Ground-state bootstrap of coupled anharmonic modes

On the whole of ℝ², with ħ = 1, H = ½(p_x² + p_y²) + V and
  V = x² + 0.25x⁴ + 2y² + y⁴ − 0.1x²y² + xy − 2y.
Bound the ground energy E₀ on both sides.

Bounds, including derived ones, are rounded outwards (lower ones down, upper ones up). Widths, growth factors and percentages come from the printed numbers, and keep two significant digits.

The partial derivatives of V are
  V_x = x³ − 0.2xy² + 2x + y
  V_y = −0.2x²y + 4y³ + x + 4y − 2
Stationarity, ⟨[H, O]⟩ = 0, gives
  O = xp_x: ⟨p_x²⟩ = ⟨x⁴⟩ − 0.2⟨x²y²⟩ + 2⟨x²⟩ + ⟨xy⟩
  O = yp_y: ⟨p_y²⟩ = −0.2⟨x²y²⟩ + 4⟨y⁴⟩ + ⟨xy⟩ + 4⟨y²⟩ − 2⟨y⟩
  O = p_x: ⟨x³⟩ − 0.2⟨xy²⟩ + 2⟨x⟩ + ⟨y⟩ = 0
  O = p_y: −0.2⟨x²y⟩ + 4⟨y³⟩ + ⟨x⟩ + 4⟨y⟩ − 2 = 0
So E₀ = ⟨ε⟩, with ε = 0.75x⁴ − 0.3x²y² + 3y⁴ + 2x² + 2xy + 4y² − 3y.

Every state has ⟨O†O⟩ ≥ 0, and the ground state also has ⟨O†[H, O]⟩ ≥ 0, as O cannot lower its energy. For O = ∂_x + W, with a polynomial W, these are ⟨P⟩ ≥ 0 and ⟨N⟩ ≥ 0, where
  P = xV_x + W² − W_x, N = ½V_xx − 2WV_x + 0.5|∇W|², and likewise in the other variables.

From below:
  O = ∂_x + 0.11 + 1.5x + 0.3y − 0.07x² − 0.07y²: P₁ = 1.0049x⁴ − 0.1902x²y² + 0.0049y⁴ − 0.21x³ − 0.042x²y − 0.21xy² − 0.042y³ + 4.2346x² + 1.9xy + 0.0746y² + 0.47x + 0.066y − 1.4879
  O = ∂_y − 0.77 + 0.26x + 2.1y − 0.02x² + 0.52y²: P₂ = 0.0004x⁴ − 0.2208x²y² + 4.2704y⁴ − 0.0104x³ − 0.084x²y + 0.2704xy² + 2.184y³ + 0.0984x² + 2.092xy + 7.6092y² − 0.4004x − 6.274y − 1.5071
  ε − 0.5P₁ − 0.5P₂ = 0.24735x⁴ − 0.0945x²y² + 0.86235y⁴ + 0.1102x³ + 0.063x²y − 0.0302xy² − 1.071y³ − 0.1665x² + 0.004xy + 0.1581y² − 0.0348x + 0.104y + 1.4975
This equals 1.44 + vᵀGv, where the positive pivots of G's Gaussian elimination show that it is a sum of squares:
  v = (y², x², y, x, 1), G = [0.86235, −0.04725, −0.5355, −0.0151, −0.093; −0.04725, 0.24735, 0.0315, 0.0551, −0.093; −0.5355, 0.0315, 0.3441, 0.002, 0.052; −0.0151, 0.0551, 0.002, 0.0195, −0.0174; −0.093, −0.093, 0.052, −0.0174, 0.0575], pivots ≈ 0.86, 0.24, 0.012, 0.0019, 0.0059
Hence E₀ ≥ 1.44.

From above:
  O = ∂_x + 1.8x: N₃ = −3.6x⁴ + 0.72x²y² − 5.7x² − 3.6xy − 0.1y² + 2.62
  O = ∂_y + 2.9y: N₄ = 1.16x²y² − 23.2y⁴ − 0.1x² − 5.8xy − 17.2y² + 11.6y + 6.205
  −ε − 0.3N₃ − 0.19N₄ + 0.03V_x − 0.18V_y = 0.33x⁴ − 0.1364x²y² + 1.408y⁴ + 0.03x³ + 0.036x²y − 0.006xy² − 0.72y³ − 0.271x² + 0.182xy − 0.702y² − 0.12x + 0.106y − 1.60495
This equals −1.89 + vᵀGv:
  v = (y², xy, x², y, x, 1), G = [1.408, 0, −0.12, −0.36, 0.049, −0.43; 0, 0.1036, 0, −0.052, −0.051, 0.05; −0.12, 0, 0.33, 0.069, 0.015, −0.16; −0.36, −0.052, 0.069, 0.158, 0.041, 0.053; 0.049, −0.051, 0.015, 0.041, 0.049, −0.06; −0.43, 0.05, −0.16, 0.053, −0.06, 0.28505], pivots ≈ 1.4, 0.10, 0.32, 0.035, 0.0024, 0.0039
Hence E₀ ≤ 1.89.

Give weight 1 to x and y and weight 2 to each momentum. Both conditions, for all O up to a total weight, and stationarity, for products of two such O, form a semidefinite program in the moments. Its least and greatest ⟨H⟩ bound E₀, and its duals are checked exactly. The width between the bounds is relative to the zero-point energy, E₀ − min V ≈ 2.08.

constraints | free moments | lower | upper | width | seconds
⟨V⟩ with position moments only | 14 | −0.5054 | none | — | 0.01
weight 2, without ⟨O†[H, O]⟩ ≥ 0 | 11 | 1.45 | none | — | 0.02
weight 2 (8 operators) | 17 | 1.45 | 1.78 | 0.16 | 0.03
weight 3 (16 operators) | 35 | 1.57021 | 1.5766 | 0.0031 | 0.09
weight 4 (30 operators) | 52 | 1.5712118 | 1.571252 | 1.9×10⁻⁵ | 0.4
weight 5 (50 operators) | 85 | 1.57121436 | 1.57121437 | 4.8×10⁻⁹ | 2

Trial states give E₀ ≤ 1.585 (Hartree product) and E₀ ≤ 1.57121437 (44 oscillator states a variable). The bootstrap's upper bound passes the first at weight 3.

With constraints left out at weight 3, each bound's distance from the opposite end of the best interval, [1.57121436, 1.57121437], grows by the factor in brackets:

restriction | lower | upper
⟨O†O⟩ only without momenta | 0.78 (×790) | 1.72 (×28)
⟨O†[H, O]⟩ ≥ 0 only to weight 2, stationarity kept | 1.45 (×120) | 1.78 (×39)
⟨O†O⟩ only to weight 2 | 1.45 (×120) | 1.76 (×35)
no O of weight 3 acts on x | 1.518 (×53) | 1.647 (×14)
no O of weight 3 acts on y | 1.500 (×71) | 1.70 (×24)

The same constraints bound other means. The further columns are uncertified.

mean of | certified at weight 3 | a loose optimum at weight 2, without ⟨O†[H, O]⟩ ≥ 0 | Hartree product state
x | [−0.1184, −0.1157] | −0.11 | −0.12
y | [0.3247, 0.3267] | 0.31 | 0.33
x² | [0.3149, 0.3179] | 0.35 | 0.31
y² | [0.2952, 0.2973] | 0.31 | 0.29
xy | [−0.0660, −0.0641] | −0.069 | −0.038
x⁴ | [0.2861, 0.2951] | 0.14 | 0.28
p_x² | [0.8366, 0.8409] | 0.75 | 0.84

The variance of y is at least 0.188, so the dipole sum rule makes its polarizability at least 4 × 0.188² ≥ 0.141. A Gaussian with variances 0.3 and 0.18, centred at (−0.11, 0.32), gives E₀ ≤ 1.5953, above the best upper bound by 1.2% of the zero-point energy. The harmonic approximation min V + ½Σω, with min V ≈ −0.5053 and ω ≈ 1.372, 2.602, gives 1.4817, which is provably too low.